Effective mass along ∇x from the ground state's density, in a hexagonal lattice with space group P3̄m1

In the infinite continuum, H = −∇² + (∇²√ρ)/√ρ has ground state √ρ, where

ρ = 1 + 0.35 C₁ + 0.15 C₂
C₁ = cos z
C₂ = cos(x + z) + cos(y − z) + cos(x − y − z)

The coordinates are the phases of the reciprocal basis vectors, in which ∇² = ∂x² + ∂x∂y + ∂y² + 1.5∂z². For small k along ∇x the lowest band is φ|k|². Bound φ = m/m*, which is also a mean-field condensate's superfluid fraction at this density.

Bounds are rounded outwards (lower ones down, upper ones up). Percentages come from the printed numbers.

For periodic u, the state √ρ exp(iκ(x + u)) has energy κ²J, where J = ⟨ρ|∇(x + u)|²⟩ is a mean over the cell. The best u is exact to order κ², so φ = min J. Term by term, 0.2 ≤ ρ ≤ 1.8, so φ ≥ 0.2. By Cauchy–Schwarz, any conserved current also gives a lower bound. A uniform one gives φ ≥ 1/⟨1/ρ⟩ ≥ 0.88. At fixed x, ρ averages to 1, so no u(x) improves on φ ≤ 1.

Any u has a residual r = ∇·ρ∇(x + u), and correcting it would lower J by exactly ⟨r (−∇·ρ∇)⁻¹ r⟩. Replacing ρ there by its extremes puts the minimum between J − R/0.2 and J − R/1.8, where R = ⟨r (−∇²)⁻¹ r⟩. These eleven waves are needed, with −∇²f = tf:

wave | t | mean square
f₁ = sin(x + z) | 2.5 | 1/2
f₂ = sin(y − z) + sin(x − y − z) | 2.5 | 1
f₃ = sin x | 1 | 1/2
f₄ = sin y + sin(x − y) | 1 | 1
f₅ = sin(2x − y) + sin(x + y) | 3 | 1
f₆ = sin(x + 2z) | 7 | 1/2
f₇ = sin(x − 2z) | 7 | 1/2
f₈ = sin(y + 2z) + sin(x − y + 2z) | 7 | 1
f₉ = sin(y − 2z) + sin(x − y − 2z) | 7 | 1
f₁₀ = sin(2x + 2z) | 10 | 1/2
f₁₁ = sin(2y − 2z) + sin(2x − 2y − 2z) | 10 | 1

∇x·∇C₁ = 0 and ∇x·∇C₂ = −f₁ − 0.5 f₂. So u = 0 has r = −0.15 f₁ − 0.075 f₂ and R = 0.15²×(1/2)/2.5 + 0.075²×1/2.5 ≈ 0.006750, giving 0.9662 ≤ φ ≤ 0.9963. Next vary u in f₁ and f₂.

−∇·(C₁∇f₁) = (1/2) f₃ + 2 f₆
−∇·(C₂∇f₁) = (3/4) f₅ + (7/4) f₈ + (5/2) f₁₀
−∇·(C₁∇f₂) = (1/2) f₄ + 2 f₉
−∇·(C₂∇f₂) = (3/4) f₅ + (7/2) f₇ − (7/4) f₈ + (5/2) f₁₁

With coefficients c₁ and c₂, J = 1 + 0.15 c₁ + 0.15 c₂ + 1.25 c₁² + 2.5 c₂². Near its minimum, u = −0.06 f₁ − 0.03 f₂ has J ≈ 0.99325 and
r = 0.0105 f₃ + 0.00525 f₄ + 0.010125 f₅ + 0.042 f₆ + 0.01575 f₇ + 0.007875 f₈ + 0.021 f₉ + 0.0225 f₁₀ + 0.01125 f₁₁.
Then R ≈ 0.0003704 (its largest parts being 34% from f₆, 17% from f₉ and 15% from f₃), so 0.9913 ≤ φ ≤ 0.9931. The best u has the symmetry of ∇x·∇ρ, and all such waves up to a cutoff give:

symmetrized waves in u | J ≤ | φ ≥ | φ ≤ | width/(1 − φ) | time
7 with t ≤ 2.5 | 0.9932 | 0.9916 | 0.9930 | 19% | 4 ms
17 with t ≤ 5.5 | 0.9932 | 0.9917 | 0.9930 | 18% | 9 ms
40 with t ≤ 10 | 0.992836 | 0.992739 | 0.992826 | 1.2% | 1 ms
88 with t ≤ 18 | 0.992815 | 0.992802 | 0.992814 | 0.17% | 2 ms
195 with t ≤ 31 | 0.9928118 | 0.9928098 | 0.9928116 | 0.025% | 33 ms
447 with t ≤ 55 | 0.99281131 | 0.99281112 | 0.99281129 | 0.0024% | 68 ms

So 1.00724076 ≤ m*/m ≤ 1.00724094. Second order in ρ − 1 gives 1 − 0.006750, which is provably too high, by about 6.1% of 1 − φ. Along ∇z, φ lies in [0.91179, 0.91180], so that direction is heavier.

Changing the modulation gives:

ρ | second order | certified φ
1 + 0.175 C₁ + 0.075 C₂ | 0.99831 | [0.99828, 0.99829]
1 + 0.15 C₂ | 0.99325 | [0.99314, 0.99315]
1 + 0.35 C₁ | 1 | 1